Intensity-dependent Rabi model: sixth level of a sector

A doublet (σz = ±1, σ₊ = σ₋† = |↑⟩⟨↓|) couples to an untruncated oscillator a. In units of a's quantum,
H = a†a + σz + 0.25(a√(a†a) + √(a†a)a†)(σ₊ + σ₋).
Enclose the sixth-lowest eigenvalue E among the states that H connects to |0,↓⟩ (no quanta).

Bounds are rounded outwards (lower ones down, upper ones up). Gaps come from the printed numbers.

a√(a†a)σ₊ annihilates |0,↓⟩, and √(a†a)a†σ₊ and √(a†a)a†σ₋ alternately generate |0,↓⟩, |1,↑⟩, |2,↓⟩, |3,↑⟩, |4,↓⟩, …. In this chain d(n) = ⟨n|H|n⟩ and β(n) = ⟨n−1|H|n⟩², counting sites from 0.
|2j,↓⟩: d(2j) = 2j − 1, β(2j) = 0.0625(2j)².
|2j+1,↑⟩: d(2j+1) = (2j+1) + 1 = 2j + 2, β(2j+1) = 0.0625(2j+1)².
Thus d = −1, 2, 1, 4, 3, 6, 5, 8, … and β = 0, 0.0625, 0.25, 0.5625, 1, 1.5625, 2.25, 3.0625, ….

For any weight q > 0, a link can lower the energy by at most qψ(n)² + (β/q)ψ(n−1)², by a completed square. So H ≥ diag R, with R(n) = d(n) − q(n) − β(n+1)/q(n+1) and q(0) = 0. For the tail, q(2j) = 0.25(2j) and q(2j+1) = 0.25(2j+1) give
R(2j) = 2j − 1 − 0.25(2j) − 0.25(2j+1) = j − 1.25,
R(2j+1) = 2j + 2 − 0.25(2j+1) − 0.25(2j+2) = j + 1.25.
Beyond site 15, R(n) ≥ R(16) = 6.75 ≥ x = 4.519, so there the pivots of H − x, eliminated inwards by p(n) = d(n) − x − β(n+1)/p(n+1), are at least q(n). From q(16) = 4, rounding down:
p(15): 11.481 − 16/4 → 7.481
p(14): 8.481 − 14.0625/7.481 → 6.601
p(13): 9.481 − 12.25/6.601 → 7.625
p(12): 6.481 − 10.5625/7.625 → 5.095
p(11): 7.481 − 9/5.095 → 5.714
p(10): 4.481 − 7.5625/5.714 → 3.157
p(9): 5.481 − 6.25/3.157 → 3.501
p(8): 2.481 − 5.0625/3.501 → 1.034
p(7): 3.481 − 4/1.034 → −0.388
p(6): 0.481 + 3.0625/0.388 → 8.374
p(5): 1.481 − 2.25/8.374 → 1.212
p(4): −1.519 − 1.5625/1.212 → −2.809
p(3): −0.519 + 1/2.809 → −0.164
p(2): −3.519 + 0.5625/0.164 → −0.09
p(1): −2.519 + 0.25/0.09 → 0.258
p(0): −5.519 − 0.0625/0.258 → −5.762
With five negative pivots, Sylvester's law of inertia allows at most five levels below x, so E ≥ 4.519.

Cutting the chain after site 15 can only raise each level (Ritz). At x = 4.521, rounding up:
p(15): 11.479 → 11.479
p(14): 8.479 − 14.0625/11.479 → 7.254
p(13): 9.479 − 12.25/7.254 → 7.791
p(12): 6.479 − 10.5625/7.791 → 5.124
p(11): 7.479 − 9/5.124 → 5.723
p(10): 4.479 − 7.5625/5.723 → 3.158
p(9): 5.479 − 6.25/3.158 → 3.5
p(8): 2.479 − 5.0625/3.5 → 1.033
p(7): 3.479 − 4/1.033 → −0.393
p(6): 0.479 + 3.0625/0.393 → 8.272
p(5): 1.479 − 2.25/8.272 → 1.207
p(4): −1.521 − 1.5625/1.207 → −2.815
p(3): −0.521 + 1/2.815 → −0.165
p(2): −3.521 + 0.5625/0.165 → −0.111
p(1): −2.521 + 0.25/0.111 → −0.268
p(0): −5.521 + 0.0625/0.268 → −5.287
Six are negative, so E < 4.521.

Likewise, with more digits and enough sites to converge, for levels 1 to 7:
level | uncoupled | lower | upper
1 | −1 | −1.0217 | −1.0216
2 | 1 | 0.6277 | 0.6278
3 | 2 | 2.0000 | 2.0001
4 | 3 | 2.2454 | 2.2455
5 | 4 | 3.3898 | 3.3899
6 | 5 | 4.5201 | 4.5202
7 | 6 | 4.8613 | 4.8614
Levels 3 and 4 stay at least 0.245 apart.

Levels 5 to 7 have the mean spacing D ≈ 0.736. Each row is a separate certificate, whose pivots keep more digits than the worked ones.
last site kept | lower (pivots) | upper (chain cut there) | gap/D | time
5 | 1.75 (tail) | 6.51 | 6.5 | 3 ms
7 | 2.75 (tail) | 4.67 | 2.6 | 4 ms
9 | 3.75 (tail) | 4.59 | 1.1 | 4 ms
12 | 4.505 | 4.524 | 0.026 | 4 ms
16 | 4.520117 | 4.520144 | 3.7e-5 | 4 ms
19 | 4.520137174 | 4.520137250 | 1.0e-7 | 5 ms
(tail): set by the least R further out.

The uncertified eigenvector's largest weights are 50.4% on |3,↑⟩, 16.6% on |8,↓⟩ and 6.9% on |9,↑⟩, with ⟨a†a⟩ ≈ 5.02 and ⟨σz⟩ ≈ 0.394.